Pairing of 24 active spin-½ atoms in shells of a circular trap: quasi-spin bounds

Above two frozen levels, the model keeps four levels at ε = 0, 1, 2, 3 (in model units), with room for Ω = 3, 4, 5, 6 time-reversed pairs. All 24 spin-½ atoms are paired (seniority 0). With p_j pairs in level j, and S₊ = Σ S_j₊ creating a pair in any state,
H = 2 p₂ + 4 p₃ + 6 p₄ − G S₊S₋, G = 0.15.
Bound the lowest energy E in this sector.

Bounds are rounded outwards (lower ones down, upper ones up), and the terms that go into them to the safe side. Gaps come from the printed numbers, unless stated otherwise.

The levels are quasi-spins 3/2, 2, 5/2, 3, with S_j₊S_j₋ = p_j(Ω_j − p_j + 1). The Fermi sea p = (3, 4, 5, 0) gives E ≤ 28 − 0.15·(3·1 + 4·1 + 5·1) = 26.2. The total quasi-spin is ≤ 9, so its Casimir gives S₊S₋ ≤ 12·7 = 84 and E ≥ 28 − 0.15·84 = 15.4. The state φ that attains 84 fills each level to 2/3, and has energy (2/3)·64 − 12.6 ≤ 30.067.

Pair vibrations (RPA). Close the lowest three levels, with twelve pairs and energy 28. Let b = S_j₋/√Ω_j above and S_j₊/√Ω_j below. Then b†b is at most the number of excitations and [b, b†] ≤ 1, so Bogoliubov's sum of squares for true bosons, if stable, still bounds H from below. Give the bosons the coupling 0.077, and bound the other 0.073 of G by the Casimir. The modes solve
3/z + 4/(z − 2) + 5/(z − 4) + 6/(6 − z) = 1/0.077.
At z = 4.9086 the left side is at most 0.61118 + 1.37524 + 5.50298 + 5.49753 < 1/0.077, so this chemical potential is stable, and the roots below that are ≤ 0.1938, 2.3074 and 4.9086. Their shifts from the closed levels give the zero-point energy, so E ≥ 28 − (0.1938 − 0) − (2.3074 − 2) − (4.9086 − 4) − 0.073·84 ≥ 20.458.

Barta. No off-diagonal element of H is positive, so E is at least the least local energy Hψ/ψ of any ψ > 0. With the amplitude Π x_j^p_j on each placement of the 12 pairs, Hψ/ψ = Σ 2ε_j p_j − G[12 + (Σ p_j/x_j)(Σ (Ω_j − p_j) x_j)]. For x = 1, 0.731, 0.466, 0.195, the five lowest of the 69 fillings p and the highest are
(0, 1, 5, 6): 58 − 0.15·(12 + 42.8669·5.193) ≥ 22.808
(1, 0, 5, 6): 56 − 0.15·(12 + 42.4989·4.924) ≥ 22.810
(3, 3, 0, 6): 42 − 0.15·(12 + 37.8732·3.061) ≥ 22.810
(3, 4, 5, 0): 28 − 0.15·(12 + 19.2016·1.17) ≥ 22.830
(3, 2, 1, 6): 44 − 0.15·(12 + 38.6512·3.326) ≥ 22.916
(0, 4, 5, 3): 46 − 0.15·(12 + 31.5862·3.585) ≥ 27.214
So E ≥ 22.808.

Two-level pieces. Write H as a sum of three pieces, each with one step of the spectrum and a share of G, so that E is at least the sum of their minima. With q pairs above level k, a piece is tridiagonal in q, for two quasi-spins that Perron–Frobenius makes maximal.
k | piece | quasi-spins | q | lowest ≥
1 | 2 q − 0.0015 S₊S₋ | 3/2, 15/2 | 9 to 12 | 17.9007
2 | 2 q − 0.0525 S₊S₋ | 7/2, 11/2 | 5 to 11 | 7.4023
3 | 2 q − 0.096 S₊S₋ | 6, 3 | 0 to 6 | −2.4829
Piece 1 has diagonal (17.901, 19.904, 21.913, 23.928) and off-diagonal −0.0015·(√180, √220, 12). Shifted by −17.9007, its pivots are 0.000300, 0.653, 4.01, 6.0 > 0.
Piece 2 has diagonal (7.795, 9.48, 11.375, 13.48, 15.795, 18.32, 21.055) and off-diagonal −0.0525·(√252, √420, √480, √432, √300, √132). Shifted by −7.4023, its pivots are 0.393, 0.309, 0.226, 0.227, 3.16, 10.7, 14 > 0.
Piece 3 has diagonal (−1.152, −0.688, 0.16, 1.392, 3.008, 5.008, 7.392) and off-diagonal −0.096·(√72, √220, √360, √432, 20, √252). Shifted by 2.4829, its pivots are 1.33, 1.30, 1.08, 0.800, 0.512, 0.290, 1.9 > 0.
Summing all three, E ≥ 22.820.

Cauchy–Schwarz. Here the hole ordering S₊S₋ = S₋S₊ + 6 does better. With weights w = 0.083, 0.174, 0.31, 0.433 of sum 1, S₋S₊ ≤ Σ S_j₋S_j₊/w_j, so H ≥ Σ f_j(p_j) − 0.9 with convex f_j:
f₁ = −(0.15/0.083)(p + 1)(3 − p), increments −1.807, 1.807, 5.422
f₂ = 2 p − (0.15/0.174)(p + 1)(4 − p), increments 0.276, 2.000, 3.724, 5.448
f₃ = 4 p − (0.15/0.31)(p + 1)(5 − p), increments 2.548, 3.516, 4.484, 5.452, 6.419
f₄ = 6 p − (0.15/0.433)(p + 1)(6 − p), increments 4.614, 5.307, 6.000, 6.693, 7.386, 8.079
The 12 smallest increments end at 5.448 (next: 5.452) and give p = (3, 4, 3, 2), so E ≥ 0 + 8 + 8.129 + 7.8429 − 0.9 ≥ 23.071.

The projected BCS state (S₁₊ + 0.66 S₂₊ + 0.34 S₃₊ + 0.13 S₄₊)¹²|0⟩/12! has a squared norm of about 1.07×10⁻⁵, the t¹² coefficient of (1 + t)³ (1 + 0.4356 t)⁴ (1 + 0.1156 t)⁵ (1 + 0.0169 t)⁶. It has ⟨p⟩ ≈ 2.90, 3.70, 3.78, 1.62 and, from unrounded values, Σ 2ε_j⟨p_j⟩ ≤ 32.24364 and ⟨S₊S₋⟩ ≥ 54.55575, so E ≤ 32.24364 − 0.15·54.55575 ≤ 24.0603. Barta's least and greatest local energies Hψ/ψ for a converged ψ > 0 (69 components, 20 ms) give 24.0374 ≤ E ≤ 24.0375, with ⟨p⟩ ≈ 2.90, 3.71, 3.84, 1.54. That upper bound is a gain of 2.1625 on the sea, of which this projected state misses 1.1%.

The column G = 0.15 gives the gap from each lower bound above to 24.0375, as a share of that gain. The other two use their own gains, and retuned, unrounded bounds.
method | G = 0.0375 | G = 0.15 | G = 0.6 | time
Casimir | 6164% | 399% | 43% | <1 ms
bosons | 5.6% | 166% | 26% | 80 ms
Barta | 391% | 57% | 1.9% | 40 ms
two-level pieces | 72% | 56% | 2.7% | 40 ms
Cauchy–Schwarz | 0.57% | 45% | 29% | 50 ms